A particle on a graph of seven sites and ten bonds with three leads

A particle hops with amplitude −1 along the bonds 1–2, 1–3, 2–4, 2–5, 3–6, 3–7, 4–5, 4–7, 5–6, 6–7, and along semi-infinite chains: one at site 3, one at site 4 and one at site 6. The graph's sites have energies ε, and the chains' sites 0. Is the bottom of the spectrum, E₀, a bound state below the band edge −2?
  (a) ε = (−1, 0, −1, 0, 0, −1, 1)
  (b) ε = (0, 2, 0, 0, 1, 2, 0)
  (c) ε = (0, −1, 0, −1, 1, 0, −1)
  (d) ε = (0, 1, 0, 0, 1, 0, 0)

Bounds are rounded outwards (lower ones down, upper ones up). Percentages come from the rounded numbers as printed.

(a) No hopping is positive, so for any positive ψ, H minus the ratios Hψ/ψ is a sum of squares. The least ratio is therefore a lower bound, even if ψ is not normalizable. Let ψ change by a factor x with each step out along a chain, where the ratio is then −x − 1/x. With x = 1/3 and ψ = (18, 15, 30, 16, 18, 30, 17), Hψ on the graph is
  −18 − 15 − 30 = −63, −18 − 16 − 18 = −52, −30 − 18 − 30 − 17 − 10 = −105, −15 − 18 − 17 − 16/3 = −166/3, −15 − 16 − 30 = −61, −30 − 30 − 18 − 17 − 10 = −105, 17 − 30 − 16 − 30 = −59
The least ratio is −7/2 there and −10/3 outside, so E₀ ≥ −7/2 = −3.5.

For an upper bound, take x = 1/3 and ψ = (5, 4, 9, 5, 5, 9, 5). A chain at site i has the amplitudes ψᵢx, ψᵢx², …, which add ψᵢ²x²/(1 − x²) to the squared norm and −2ψᵢ²x/(1 − x²) to the energy. Over the chains Σψᵢ² = 187, so ⟨H⟩ = [−2(20 + 45 + 20 + 20 + 81 + 45 + 25 + 25 + 45 + 45) − 25 − 81 − 81 + 25 − 187·(3/4)]/[278 + 187·(1/8)] = −8354/2411 ≤ −3.4649. As that is below −2, the particle binds.

Hence −3.5 ≤ E₀ ≤ −3.4649, a gap of 2.4% of the trial state's binding energy (3.4649 − 2 = 1.4649). Numerically (uncertified) E₀ ≈ −3.4706, so the lower bound has 84% of the slack.

(b) With x = 1/2 and ψ = (16, 13, 29, 27, 16, 18, 28), Hψ is
  −13 − 29 = −42, 26 − 16 − 27 − 16 = −33, −16 − 18 − 28 − 29/2 = −153/2, −13 − 16 − 28 − 27/2 = −141/2, 16 − 13 − 27 − 18 = −42, 36 − 29 − 16 − 28 − 9 = −46, −29 − 27 − 18 = −74
The least ratio is −37/14 there and −5/2 outside, so E₀ ≥ −37/14 ≥ −2.6429.

For an upper bound, take x = 1/2 and ψ = (5, 4, 8, 8, 5, 5, 8). Over the chains Σψᵢ² = 153, so ⟨H⟩ = [−2(20 + 40 + 32 + 20 + 40 + 64 + 40 + 64 + 25 + 40) + 32 + 25 + 50 − 153·(4/3)]/[283 + 153·(1/3)] = −867/334 ≤ −2.5958. As that is below −2, the particle binds.

Hence −2.6429 ≤ E₀ ≤ −2.5958, a gap of 7.9% of the trial state's binding energy (2.5958 − 2 = 0.5958). Numerically E₀ ≈ −2.6012, so the lower bound has 89% of the slack.

(c) With x = 1/3 and ψ = (11, 22, 17, 28, 15, 18, 25), Hψ is
  −22 − 17 = −39, −22 − 11 − 28 − 15 = −76, −11 − 18 − 25 − 17/3 = −179/3, −28 − 22 − 15 − 25 − 28/3 = −298/3, 15 − 22 − 28 − 18 = −53, −17 − 15 − 25 − 6 = −63, −25 − 17 − 28 − 18 = −88
The least ratio is −149/42 there and −10/3 outside, so E₀ ≥ −149/42 ≥ −3.5477.

For an upper bound, take x = 1/3 and ψ = (3, 6, 5, 8, 4, 5, 7). Over the chains Σψᵢ² = 114, so ⟨H⟩ = [−2(18 + 15 + 48 + 24 + 25 + 35 + 32 + 56 + 20 + 35) − 36 − 64 + 16 − 49 − 114·(3/4)]/[224 + 114·(1/8)] = −3338/953 ≤ −3.5026. As that is below −2, the particle binds.

Hence −3.5477 ≤ E₀ ≤ −3.5026, a gap of 3.0% of the trial state's binding energy (3.5026 − 2 = 1.5026). Numerically E₀ ≈ −3.5057, so the lower bound has 93% of the slack.

(d) With x = 2/5 and ψ = (15, 15, 29, 25, 18, 30, 29), Hψ is
  −15 − 29 = −44, 15 − 15 − 25 − 18 = −43, −15 − 30 − 29 − 58/5 = −428/5, −15 − 18 − 29 − 10 = −72, 18 − 15 − 25 − 30 = −52, −29 − 18 − 29 − 12 = −88, −29 − 25 − 30 = −84
The least ratio is −428/145 there and −29/10 outside, so E₀ ≥ −428/145 ≥ −2.9518.

For an upper bound, take x = 2/5 and ψ = (4, 4, 8, 7, 5, 8, 8). Over the chains Σψᵢ² = 177, so ⟨H⟩ = [−2(16 + 32 + 28 + 20 + 64 + 64 + 35 + 56 + 40 + 64) + 16 + 25 − 177·(20/21)]/[298 + 177·(4/21)] = −751/258 ≤ −2.9108. As that is below −2, the particle binds.

Hence −2.9518 ≤ E₀ ≤ −2.9108, a gap of 4.5% of the trial state's binding energy (2.9108 − 2 = 0.9108). Numerically E₀ ≈ −2.9127, so the lower bound has 95% of the slack.